Whole electrons as constraints: H₂SiN⁻ as the Si–N bond stretches, (8e, 8o)

The model geometry is planar C2v, with these bond lengths in Å: Si–N 1.60; each Si–H 1.54. Angle: H1–Si–H2 101°. From there Si–N is set to r = 1.6, 3.2, 4 and 5.1 Å, the pieces moving rigidly. At each point H is the Coulomb Hamiltonian of 8 electrons in the 8 active orbitals of a ¹A₁ CASSCF/cc-pVDZ solution, with 8 inner orbitals (5 a₁, 1 b₁, 2 b₂) kept full. This finite model is defined by its integrals in double precision, and its lower bounds say nothing about the continuum.

The active orbitals are rotated to diagonalize their Löwdin population on one side of the bond, A (N), assigned to A if that exceeds ½, and made natural within each side. At 5.1 Å, A has orbitals 1 and 2 of these (C2v labels):
1 (b₁): N 2pπ
2 (a₁): N 2p
3 (a₁): σ(Si–H); Si 3s 48%, H 1s 44%
4 (b₂): σ(Si–H); H 1s 60%, Si 3p 39%
5 (a₁): on Si; Si 3p 57%, Si 3s 34%
6 (b₁): Si 3pπ
7 (a₁): σ*(Si–H); H 1s 44%, Si 3p 34%
8 (b₂): σ*(Si–H); Si 3p 56%, H 1s 40%

E(r) is H's lowest singlet eigenvalue, in millihartree (mEh) from −344.521 hartree, and the stretching energy is E(5.1 Å) − E(1.6 Å). Do the density-matrix lower bounds share out fractions of an electron, and what does it buy to forbid that?

Energy bounds are rounded outwards (lower ones down, upper ones up). The gaps and percentages that follow come from the printed numbers.

⟨H⟩ is linear in the one- and two-electron density matrices (the moments), so its minimum under conditions that every state obeys is a lower bound, here certified in interval arithmetic. The minimizing moments are called the optimum. With annihilators a, occupations n = a†a and their total N, ⟨B†B⟩ ≥ 0 for any linear combination B of monomials aa (D), a†a† (Q) or a†a (G). For aaa (T1) or a†aa (T2), the three-electron terms cancel in ⟨B†B + BB†⟩ ≥ 0. The moments are spin-invariant, and obey the sum rules ⟨X(N − 8)⟩ = ⟨XS_z⟩ = 0 for X = 1 or a†a.

A count K, meaning a sum of occupations with integer coefficients, has integer eigenvalues, so ⟨(K − j)(K − j − 1)⟩ ≥ 0 for every whole j. This cut is linear in the moments. It says that if ⟨K⟩ has the fractional part f, then K's variance is at least f(1 − f), where G only asks for 0.

Full CI gives a numerically exact trial state Ψ, and a stretching energy of 215.728 mEh. Each lower bound below is followed by its gap to the trial energy, as a share of that. N_A counts the active electrons on A, and is listed by its mean and variance (rounded and uncertified). A ! marks a variance that no state could have.
r | E ≤ | N_A in Ψ | E ≥ by DQG | its N_A | E ≥ by DQG+T1+T2 | its N_A
1.6 Å | −0.139 | 2.272, 0.518 | −11.17 (5.1%) | 2.273, 0.490 | −0.546 (0.19%) | 2.272, 0.515
3.2 Å | 172.69 | 1.655, 0.236 | 147.7 (12%) | 1.616, 0.136 ! | 169.21 (1.6%) | 1.646, 0.184 !
4 Å | 203.694 | 1.877, 0.109 | 168.7 (16%) | 1.677, 0.046 ! | 187.23 (7.6%) | 1.698, 0.037 !
5.1 Å | 215.589 | 1.995, 0.006 | 173.0 (20%) | 1.681, 0.006 ! | 188.7 (12%) | 1.700, 0.005 !
So at 5.1 Å, DQG and DQG+T1+T2 share the charge between the sides as no state or mixture of states could.

At 5.1 Å, Ψ has the leading weights |11221100⟩ 0.966, |11111111⟩ 0.0067, |10222100⟩ 0.0052, |11201102⟩ 0.0038 (digits are occupations), and the mean occupations 1.00, 0.99, 1.98, 1.97, 1.01, 1.00, 0.03, 0.02. The DQG optimum has 0.88, 0.80, 1.97, 1.95, 1.31, 1.01, 0.04, 0.04. A search over coefficients 0 and ±1 now adds, at first one at a time, cuts that are violated by over 0.001 (n with no arrow counts both spins). Each line describes the optimum under the cuts above it, only the first few are shown, and a sum marked ≈ was taken before rounding. From DQG, each line's cut is the best of up to six tried, except an opening one for N_A.

From DQG, where E ≥ 173.0:
K = N_A = n₁ + n₂ has the mean 0.878 + 0.803 ≈ 1.681 and, from its terms' variances and covariances, the variance 0.111 + 0.162 + 2(−0.133) ≈ 0.006, below 0.681×0.319 = 0.217 (in Ψ, 1.995 and 0.006). Imposing ⟨(K − 1)(K − 2)⟩ ≥ 0 gives E ≥ 204.71, with 74% of the gap closed.
K = n₂↑ + n₄↓ + n₅↑ + n₆↑ + n₈↓ − n₄↑ − n₈↑ has the mean 1.503 and the variance 0.217, below 0.503×0.497 = 0.250 (in Ψ, 1.502 and 0.279). Imposing ⟨(K − 1)(K − 2)⟩ ≥ 0 gains next to nothing.
K = n₁ + n₂ + n₄↑ + n₆ has the mean 3.955 and the variance 0.030, below 0.955×0.045 = 0.043 (in Ψ, 3.978 and 0.022). Imposing ⟨(K − 3)(K − 4)⟩ ≥ 0 gives E ≥ 204.89, with 75% of the gap closed so far.
K = n₁↑ + n₂↑ + n₅↑ + n₆↑ − n₆↓ has the mean 1.5108 and the variance 0.2418, below 0.5108×0.4892 = 0.2499 (in Ψ, 1.5017 and 0.2560). Imposing ⟨(K − 1)(K − 2)⟩ ≥ 0 gives E ≥ 205.14, with 75% of the gap closed so far.

From DQG+T1+T2, where E ≥ 188.7:
K = N_A = n₁ + n₂ has the mean 1.700 and the variance 0.005, below 0.700×0.300 = 0.210 (in Ψ, 1.995 and 0.006). Imposing ⟨(K − 1)(K − 2)⟩ ≥ 0 gives E ≥ 215.303, with 99% of the gap closed.

At 3.2 Å, the orbitals are 1 [N 2pπ, b₁], 2 [N 2p, a₁], 3 [σ(Si–H), a₁], 4 [σ(Si–H), b₂], 5 [on Si, a₁], 6 [Si 3pπ, b₁], 7 [σ*(Si–H), a₁] and 8 [σ*(Si–H), b₂], with the first 2 on A. Ψ has the leading weights |11221100⟩ 0.620, |10222100⟩ 0.332, |20222000⟩ 0.0060, |01221200⟩ 0.0059, and the mean occupations 1.00, 0.66, 1.98, 1.97, 1.34, 1.00, 0.03, 0.02. The DQG optimum has 0.98, 0.64, 1.97, 1.97, 1.39, 0.99, 0.04, 0.03.

From DQG, where E ≥ 147.7:
K = N_A = n₁ + n₂ has the mean 0.975 + 0.641 ≈ 1.616 and, from its terms' variances and covariances, the variance 0.067 + 0.239 + 2(−0.085) ≈ 0.136, below 0.616×0.384 = 0.237 (in Ψ, 1.655 and 0.236). Imposing ⟨(K − 1)(K − 2)⟩ ≥ 0 gives E ≥ 156.02, with 33% of the gap closed.
K = n₃↑ + n₄ + n₅ + n₇ + n₈ − n₁ has the mean 3.348 and the variance 0.210, below 0.348×0.652 = 0.227 (in Ψ, 3.355 and 0.247). Imposing ⟨(K − 3)(K − 4)⟩ ≥ 0 gives E ≥ 156.13, with 34% of the gap closed so far.

From DQG+T1+T2, where E ≥ 169.21:
K = N_A = n₁ + n₂ has the mean 1.646 and the variance 0.184, below 0.646×0.354 = 0.229 (in Ψ, 1.655 and 0.236). Imposing ⟨(K − 1)(K − 2)⟩ ≥ 0 gives E ≥ 170.57, with 39% of the gap closed.

The lower bounds after up to 34 such cuts each (at most 12 a round), with the share of each gap that the cut for N_A alone closes, and that all of them close (– if the search found none violated by over 0.001 at the start, or there was no gap):
r | DQG and cuts | N_A alone | all cuts | DQG+T1+T2 and cuts | N_A alone | all cuts
1.6 Å | −11.09 (5.1%) | – | 0.7% | −0.546 (0.19%) | – | –
3.2 Å | 156.23 (7.6%) | 33% (E ≥ 156.02) | 34% | 170.57 (0.98%) | 39% (E ≥ 170.57) | 39%
4 Å | 191.18 (5.8%) | 63% (E ≥ 190.76) | 64% | 202.907 (0.36%) | 95% (E ≥ 202.907) | 95%
5.1 Å | 205.43 (4.7%) | 74% (E ≥ 204.71) | 76% | 215.303 (0.13%) | 99% (E ≥ 215.303) | 99%

At 5.1 Å, DQG with cuts (7.7 s, the whole search included) is tighter than DQG+T1+T2 without (2.2 s). In this orbital space the stretching energy is at least 173.0 − (−0.139) = 173.139 mEh by DQG, and at least 215.303 − (−0.139) = 215.442 by DQG+T1+T2 and cuts.